A wire network of seven cells at flux 3/8 per square

· 1 · · · ·
· 1 · · · ·
2 2 3 · 4 ·
2 2 2 5 4 4
6 7 7 · · ·

Equal digits mark the unit squares of one cell, and thin wires follow the cells' outlines. With f = 3/8 flux quanta per square, bound the lowest eigenvalue λ of (−i d/ds − a)², where a is the vector potential along a wire and junctions are Kirchhoff. In a superconductor, λ sets the Little–Parks shift of Tc.

Bounds are rounded outwards (lower ones down, upper ones up). Percentages come from the printed bounds.

From the picture's lower left corner, the junctions are at A(1, 3), B(2, 3), C(3, 2), D(4, 2), E(0, 1), F(1, 1), G(3, 1), H(4, 1), I(1, 0). A ring of length P whose flux is δ from an integer costs at least (2πδ/P)². Share out each wire's kinetic energy among rings:

cells enclosed | wires | P | flux | level | share | share×level ≥
1 | AB AB′ | 6 | 3/4 | π²/144 | 1/3 | 0.0228
3 | BC BC′ | 4 | 3/8 | 9π²/256 | 1/6 | 0.0578
4 | DH DH′ | 8 | 9/8 | π²/1024 | 1/6 | 0.0016
5 | CD CG DH GH | 4 | 3/8 | 9π²/256 | 1/6 | 0.0578
6 | EF EI FI | 4 | 3/8 | 9π²/256 | 1/6 | 0.0578
7 | FG FI GI | 6 | 3/4 | π²/144 | 1/3 | 0.0228
2, 7 | AB AE BC′ CG EF FI GI | 12 | 21/8 | π²/256 | 1/6 | 0.0064
4, 5 | CD CG DH′ GH | 10 | 3/2 | π²/100 | 1/3 | 0.0328
2, 3, 6 | AB AE BC CG EI FG FI | 12 | 21/8 | π²/256 | 1/3 | 0.0128
1, 2, 3, 5, 6, 7 | AB′ AE BC CD DH EI GH GI | 18 | 9/2 | π²/324 | 1/2 | 0.0152

No wire's shares may exceed 1 in all, and each wire collects share×level from every ring through it. The phase θ is for later.

wire | cells beside it | ℓ | θ = 2πf∫x dy | share used | cost per probability
AB | 1, 2 | 1 | 0 | 5/6 | 0.0228 + 0.0064 + 0.0128 = 0.0420
AB′ | 1 | 5 | −3π/2 | 5/6 | 0.0228 + 0.0152 = 0.0380
AE | 2 | 3 | 0 | 1 | 0.0064 + 0.0128 + 0.0152 = 0.0344
BC | 3 | 2 | −9π/4 | 1 | 0.0578 + 0.0128 + 0.0152 = 0.0858
BC′ | 2, 3 | 2 | −3π/2 | 1/3 | 0.0578 + 0.0064 = 0.0642
CD | 5 | 1 | 0 | 1 | 0.0578 + 0.0328 + 0.0152 = 0.1058
CG | 2, 5 | 1 | −9π/4 | 1 | 0.0578 + 0.0064 + 0.0328 + 0.0128 = 0.1098
DH | 4, 5 | 1 | −3π | 5/6 | 0.0016 + 0.0578 + 0.0152 = 0.0746
DH′ | 4 | 7 | −21π/4 | 1/2 | 0.0016 + 0.0328 = 0.0344
EF | 2, 6 | 1 | 0 | 1/3 | 0.0578 + 0.0064 = 0.0642
EI | 6 | 2 | 0 | 1 | 0.0578 + 0.0128 + 0.0152 = 0.0858
FG | 2, 7 | 2 | 0 | 2/3 | 0.0228 + 0.0128 = 0.0356
FI | 6, 7 | 1 | −3π/4 | 1 | 0.0578 + 0.0228 + 0.0064 + 0.0128 = 0.0998
GH | 5 | 1 | 0 | 1 | 0.0578 + 0.0328 + 0.0152 = 0.1058
GI | 7 | 3 | −9π/4 | 1 | 0.0228 + 0.0064 + 0.0152 = 0.0444

The cheapest wire bounds the whole, so λ ≥ 0.0344, set by AE and DH′. From above, London's trial state has constant modulus. If its phase winds (1, 2, 0, 1, 0, 0, 1) times around the cells, its loop currents 2πj obey Kirchhoff's equations, with lengths as resistances and winding − flux as the source:

6j₁ − j₂ = 1 − 3/4
−j₁ + 10j₂ − 2j₃ − j₅ − j₆ − 2j₇ = 2 − 15/8
−2j₂ + 4j₃ = −3/8
8j₄ − j₅ = 1 − 9/8
−j₂ − j₄ + 4j₅ = −3/8
−j₂ + 4j₆ − j₇ = −3/8
−2j₂ − j₆ + 6j₇ = 1 − 3/4

Thus j ≈ (0.0382, −0.0207, −0.1041, −0.0289, −0.1062, −0.0942, 0.0191), and Σj×(right side) ≈ 0.1295. Times 4π², over the total length 33, this gives λ ≤ 0.1550. The windings (1, 2, 0, 1, 1, 0, 1) give the next-lowest value, 0.2204.

Solving on each wire gives an exact count. The levels below k² number Σ⌊kℓ/π⌋ plus the negative pivots of the Hermitian matrix with diagonal Σ cot kℓ and off-diagonals −Σexp(iθ)/sin kℓ.

Here every kℓ is below π, so only the pivots count.

k | pivots, A to I | count
0.3182 | 3.72, 2.71, 8.17, 4.05, 4.20, 4.99, 5.77, 0.143, 0.028 | 0
0.3183 | 3.72, 2.71, 8.16, 4.05, 4.20, 4.99, 5.76, 0.138, −0.064 | 1

The count gives 0.101251 ≤ λ ≤ 0.101315. The rings reach 34% of that upper bound, and London's exceeds it by 53%.

The three methods at this and other fields:

flux f | rings' bound, best shares | λ | London's bound | windings
1/12 | 0.0254 | 0.0518 to 0.0519 | 0.0549 | (0, 1, 0, 0, 0, 0, 0)
1/6 | 0.0509 | 0.105 to 0.106 | 0.115 | (0, 1, 0, 1, 0, 0, 0)
1/4 | 0.0369 | 0.0986 to 0.0987 | 0.161 | (1, 1, 0, 1, 0, 0, 1)
1/3 | 0.0260 | 0.0867 to 0.0868 | 0.140 | (1, 2, 0, 1, 0, 0, 1)
3/8 | 0.0356 | 0.101251 to 0.101315 | 0.155 | (1, 2, 0, 1, 0, 0, 1)
5/12 | 0.0295 | 0.120 to 0.121 | 0.216 | (1, 2, 0, 1, 0, 0, 1)
1/2 | 0.0314 | 0.108 to 0.109 | 0.250 | (1, 2, 1, 1, 1, 1, 1)